Order of two Bloch levels at L in a face-centred cubic lattice with space group Fm3̄m

A particle in the infinite continuum has H = −∇² + V, with

V = −3 C₁
C₁ = cos x cos y cos z

Lengths are in units of a/2π and energies of (2πħ/a)²/2m, for a cube of side a. Reciprocal vectors G = (h, j, l) have integer entries that are all even or all odd, and |G|² = h² + j² + l².

At Bloch vector k = (1/2, 1/2, 1/2), sector A is even under (x, y, z) → (z, y, x), and odd under (−y, −z, −x). Sector B is even under (z, y, x) and (−x, −z, −y). Bound their lowest levels, E_A and E_B, and Δ = E_B − E_A. “+ cyclic” adds the two images, under x → y → z → x, of all the terms before it in its sum.

Bounds are rounded outwards (lower ones down, upper ones up). Percentages and bounds on Δ come from the printed numbers.

Term by term, V ≥ v = −(3×1) = −3.

Sector A has symmetrized waves of kinetic energy 0.75, 2.75, 4.75, …, of which seven are needed.

function | kinetic energy t | mean square
f₁ = sin(x/2 + y/2 + z/2) | 0.75 | 1/2
f₂ = sin(3x/2 − y/2 − z/2) + cyclic | 2.75 | 3/2
f₃ = sin(3x/2 + 3y/2 − z/2) + cyclic | 4.75 | 3/2
f₄ = sin(5x/2 + y/2 + z/2) + cyclic | 6.75 | 3/2
f₅ = sin(3x/2 + 3y/2 + 3z/2) | 6.75 | 1/2
f₆ = sin(5x/2 − 3y/2 + z/2) + sin(5x/2 + y/2 − 3z/2) + cyclic | 8.75 | 3
f₇ = sin(5x/2 − 3y/2 − 3z/2) + cyclic | 10.75 | 3/2

C₁f₁ = −(1/8) f₁ + (1/8) f₂ + (1/8) f₃ + (1/8) f₅
Vf₁ = 0.375 f₁ − 0.375 f₂ − 0.375 f₃ − 0.375 f₅
C₁f₂ = (3/8) f₁ − (1/4) f₂ − (1/8) f₃ + (1/8) f₄ + (1/8) f₆ + (1/8) f₇
Vf₂ = −1.125 f₁ + 0.75 f₂ + 0.375 f₃ − 0.375 f₄ − 0.375 f₆ − 0.375 f₇

So f₁ has energy θ = 0.75 + 0.375 = 1.125, and squared couplings (after normalization) w₂ = 0.375²×3 = 0.421875, w₃ = 0.375²×3 = 0.421875 and w₅ = 0.375² = 0.140625. Orthogonal to f₁ and f₂, H ≥ t + v ≥ 4.75 − 3 = 1.75. So E = 0.63 is a lower bound if the Schur complement of H − E on f₁ and f₂ is nonnegative. Each other function lowers that by at most the product of its couplings over t + v − E, which leaves 1/2 × [[a, b], [b, c]], with
a = 0.495 − 0.421875/1.12 − 0.140625/3.12 ≥ 0.073
c = 8.61 − 0.421875/1.12 − 0.421875/3.12 − 0.84375/5.12 − 0.421875/7.12 ≥ 7.874
|b| = |−1.125 + 0.421875/1.12| ≤ 0.749
As a > 0 and ac ≥ b², E_A ≥ 0.63. From above, f₁ + u f₂ has energy (1.125 − 2.25 u + 10.5 u²)/(1 + 3 u²), and u = 0.15 gives E_A ≤ 0.96.

Sector B starts at t = 0.75, 2.75, 4.75, …, of which seven are needed.

function | t | mean square
g₁ = cos(x/2 + y/2 + z/2) | 0.75 | 1/2
g₂ = cos(3x/2 − y/2 − z/2) + cyclic | 2.75 | 3/2
g₃ = cos(3x/2 + 3y/2 − z/2) + cyclic | 4.75 | 3/2
g₄ = cos(5x/2 + y/2 + z/2) + cyclic | 6.75 | 3/2
g₅ = cos(3x/2 + 3y/2 + 3z/2) | 6.75 | 1/2
g₆ = cos(5x/2 − 3y/2 + z/2) + cos(5x/2 + y/2 − 3z/2) + cyclic | 8.75 | 3
g₇ = cos(5x/2 − 3y/2 − 3z/2) + cyclic | 10.75 | 3/2

C₁g₁ = (1/8) g₁ + (1/8) g₂ + (1/8) g₃ + (1/8) g₅
Vg₁ = −0.375 g₁ − 0.375 g₂ − 0.375 g₃ − 0.375 g₅
C₁g₂ = (3/8) g₁ + (1/4) g₂ + (1/8) g₃ + (1/8) g₄ + (1/8) g₆ + (1/8) g₇
Vg₂ = −1.125 g₁ − 0.75 g₂ − 0.375 g₃ − 0.375 g₄ − 0.375 g₆ − 0.375 g₇

Here θ = 0.75 − 0.375 = 0.375, and w₂ = 0.375²×3 = 0.421875, w₃ = 0.375²×3 = 0.421875 and w₅ = 0.375² = 0.140625. Keeping g₁ and g₂, with E = −0.19 below 4.75 − 3:
a = 0.565 − 0.421875/1.94 − 0.140625/3.94 ≥ 0.311
c = 6.57 − 0.421875/1.94 − 0.421875/3.94 − 0.84375/5.94 − 0.421875/7.94 ≥ 6.05
|b| = |−1.125 − 0.421875/1.94| ≤ 1.343
As a > 0 and ac ≥ b², E_B ≥ −0.19. From above, g₁ + u g₂ has energy (0.375 − 2.25 u + 6 u²)/(1 + 3 u²), and u = 0.2 gives E_B ≤ 0.15.

So far −1.15 ≤ Δ ≤ −0.48, which already puts B lower. Now let P project on a sector's n functions of least kinetic energy, listed above or not. Ritz's upper bound ignores the rest. Schur's lower bound keeps the couplings to them, but lowers V to −3 among them. Aronszajn's lowers W = V + 3 ≥ 0 to WP(PWP)⁻¹PW, and also bounds the second level, which Temple's inequality needs.

sector | n | Ritz (upper) | Schur | Aronszajn | Temple | (upper − best lower)/splitting | time
A | 1 | 1.13 | −0.55 | −0.42 | no bound | 181% | 3 ms
A | 3 | 0.883 | 0.815 | 0.819 | 0.794 | 7.5% | 2 ms
A | 7 | 0.8462 | 0.8445 | 0.8445 | 0.8401 | 0.20% | 3 ms
A | 16 | 0.8448582 | 0.8448551 | 0.8448552 | 0.8448337 | 0.00035% | 3 ms
B | 1 | 0.38 | −0.73 | −0.58 | −5.87 | 112% | 4 ms
B | 3 | 0.032 | −0.032 | −0.027 | −0.102 | 6.9% | 4 ms
B | 7 | −0.0080 | −0.0099 | −0.0098 | −0.0165 | 0.21% | 3 ms
B | 16 | −0.0094731 | −0.0094774 | −0.0094773 | −0.0095166 | 0.00049% | 3 ms

Hence −0.8543355 ≤ Δ ≤ −0.8543283, and B is lower. Among all the levels at this k (uncertified), E_A is band 2 and E_B is band 1.

First-order perturbation theory gives Δ = −0.75. Second order gives 1.125 − 0.421875/2 − 0.421875/4 − 0.140625/6 ≈ 0.785 for A, which is provably too low, by about 7.0% of |Δ|. For B it gives 0.375 − 0.421875/2 − 0.421875/4 − 0.140625/6 ≈ 0.035, which is provably too high, by about 5.2% of |Δ|.

Against E_A ≈ 0.844855 (from a more precise calculation), at n = 7 the Ritz value, 0.846144, is 0.001289 too high and the Schur bound, 0.844512, is 0.000343 too low. The omitted part of the state has mean kinetic energy 13 and mean potential −0.6 (uncertified), where the bound assumes −3. Giving every omitted function the least of their kinetic energies, 12.75, makes the Schur bound 0.844383, which multiplies its error by 1.4.